Testing seven moments of three qubits

X, Y, Z are Pauli matrices. Does any state have these means?
  (a) ⟨X₁X₂⟩ = −0.8, ⟨X₁X₃⟩ = −0.8, ⟨Z₂X₃⟩ = −0.1, ⟨Y₁Y₂Z₃⟩ = −0.2, ⟨Y₁Z₂Y₃⟩ = −0.1, ⟨Z₁Y₂Y₃⟩ = 0, ⟨Z₁Z₂Z₃⟩ = 0.2
  (b) ⟨X₁X₂⟩ = −0.7, ⟨X₁X₃⟩ = 0.1, ⟨Z₂X₃⟩ = 0, ⟨Y₁Y₂Z₃⟩ = 0.2, ⟨Y₁Z₂Y₃⟩ = −0.2, ⟨Z₁Y₂Y₃⟩ = −0.3, ⟨Z₁Z₂Z₃⟩ = 0.8
  (c) ⟨X₁X₂⟩ = −0.6, ⟨X₁X₃⟩ = −0.4, ⟨Z₂X₃⟩ = −0.2, ⟨Y₁Y₂Z₃⟩ = 0, ⟨Y₁Z₂Y₃⟩ = 0.7, ⟨Z₁Y₂Y₃⟩ = −0.7, ⟨Z₁Z₂Z₃⟩ = 0.8
  (d) ⟨X₁X₂⟩ = 0.3, ⟨X₁X₃⟩ = 1, ⟨Z₂X₃⟩ = 0.5, ⟨Y₁Y₂Z₃⟩ = −0.3, ⟨Y₁Z₂Y₃⟩ = −0.4, ⟨Z₁Y₂Y₃⟩ = −0.5, ⟨Z₁Z₂Z₃⟩ = 0.4

(a) For A = x₁·Z₂ + x₂·iX₁Y₂ + x₃·X₃ + x₄·Z₁Z₃ + x₅·Y₁Y₃ with real x, every state has ⟨A†A⟩ = xᵀMx ≥ 0. Here Mᵢⱼ is the real part of ⟨Oᵢ†Oⱼ⟩, for the operators O in A:
  M₁₁ = 1; M₁₂ = ⟨X₁X₂⟩; M₁₃ = ⟨Z₂X₃⟩; M₁₄ = ⟨Z₁Z₂Z₃⟩; M₁₅ = ⟨Y₁Z₂Y₃⟩
  M₂₂ = 1; M₂₃ = 0; M₂₄ = −⟨Y₁Y₂Z₃⟩; M₂₅ = ⟨Z₁Y₂Y₃⟩
  M₃₃ = 1; M₃₄ = 0; M₃₅ = 0
  M₄₄ = 1; M₄₅ = −⟨X₁X₃⟩
  M₅₅ = 1
With the given numbers, M = [[1, −0.8, −0.1, 0.2, −0.1], [−0.8, 1, 0, 0.2, 0], [−0.1, 0, 1, 0, 0], [0.2, 0.2, 0, 1, 0.8], [−0.1, 0, 0, 0.8, 1]]. No principal 2 × 2 minor is negative. Completing squares,
  10xᵀMx = (1/10)(−x₁ + 10x₃)² + (2/5)(−4x₁ + 5x₂ + x₄)² + (1/10)(−x₁ + 8x₄ + 10x₅)² + (1/20)(11x₁ + 8x₄)² − (53/20)x₁².

The squared forms are independent, so a negative coefficient makes xᵀMx negative for some x, and no state has these means. For example, A = Z₂ + iX₁Y₂ − Z₁Z₃ + Y₁Y₃ demands 4 + 2⟨X₁X₂⟩ − 2⟨Z₁Z₂Z₃⟩ + 2⟨Y₁Z₂Y₃⟩ + 2⟨Y₁Y₂Z₃⟩ + 2⟨Z₁Y₂Y₃⟩ + 2⟨X₁X₃⟩ ≥ 0, but 4 + 2·(−0.8) − 2·0.2 + 2·(−0.1) + 2·(−0.2) + 2·(−0.8) = −0.2.

(b) With the given numbers, M = [[1, −0.7, 0, 0.8, −0.2], [−0.7, 1, 0, −0.2, −0.3], [0, 0, 1, 0, 0], [0.8, −0.2, 0, 1, −0.1], [−0.2, −0.3, 0, −0.1, 1]]. Completing squares,
  10xᵀMx = 10x₃² + (1/10)(10x₁ − 7x₂ + 8x₄ − 2x₅)² + (1/10)(6x₂ + 6x₄ + x₅)² + (1/6)(3x₂ − 10x₅)² − (43/6)x₅².

No state has these means: A = 3Z₂ + 2iX₁Y₂ − 2Z₁Z₃ + Y₁Y₃ demands 18 + 12⟨X₁X₂⟩ − 12⟨Z₁Z₂Z₃⟩ + 6⟨Y₁Z₂Y₃⟩ + 8⟨Y₁Y₂Z₃⟩ + 4⟨Z₁Y₂Y₃⟩ + 4⟨X₁X₃⟩ ≥ 0, but 18 + 12·(−0.7) − 12·0.8 + 6·(−0.2) + 8·0.2 + 4·(−0.3) + 4·0.1 = −0.4.

(c) With the given numbers, M = [[1, −0.6, −0.2, 0.8, 0.7], [−0.6, 1, 0, 0, −0.7], [−0.2, 0, 1, 0, 0], [0.8, 0, 0, 1, 0.4], [0.7, −0.7, 0, 0.4, 1]]. Completing squares,
  10xᵀMx = (2/5)(−x₁ + 5x₃)² + (2/5)(4x₁ + 5x₄ + 2x₅)² + (1/10)(−6x₁ + 10x₂ − 7x₅)² + (1/350)(−4x₁ + 35x₅)² − (78/175)x₁².

No state has these means: A = 4Z₂ + 2iX₁Y₂ + X₃ − 3Z₁Z₃ demands 30 + 16⟨X₁X₂⟩ + 8⟨Z₂X₃⟩ − 24⟨Z₁Z₂Z₃⟩ + 12⟨Y₁Y₂Z₃⟩ ≥ 0, but 30 + 16·(−0.6) + 8·(−0.2) − 24·0.8 = −0.4.

(d) With the given numbers, M = [[1, 0.3, 0.5, 0.4, −0.4], [0.3, 1, 0, 0.3, −0.5], [0.5, 0, 1, 0, 0], [0.4, 0.3, 0, 1, −1], [−0.4, −0.5, 0, −1, 1]]. Completing squares,
  10xᵀMx = (5/2)(x₁ + 2x₃)² + (1/10)(3x₁ + 10x₂ + 3x₄ − 5x₅)² + (1/30)(−5x₁ − 17x₄ + 15x₅)² + (1/5190)(173x₁ + 8x₄)² − (472/865)x₄².

No state has these means: A = iX₁Y₂ + 3Z₁Z₃ + 3Y₁Y₃ demands 19 − 6⟨Y₁Y₂Z₃⟩ + 6⟨Z₁Y₂Y₃⟩ − 18⟨X₁X₃⟩ ≥ 0, but 19 − 6·(−0.3) + 6·(−0.5) − 18 = −0.2.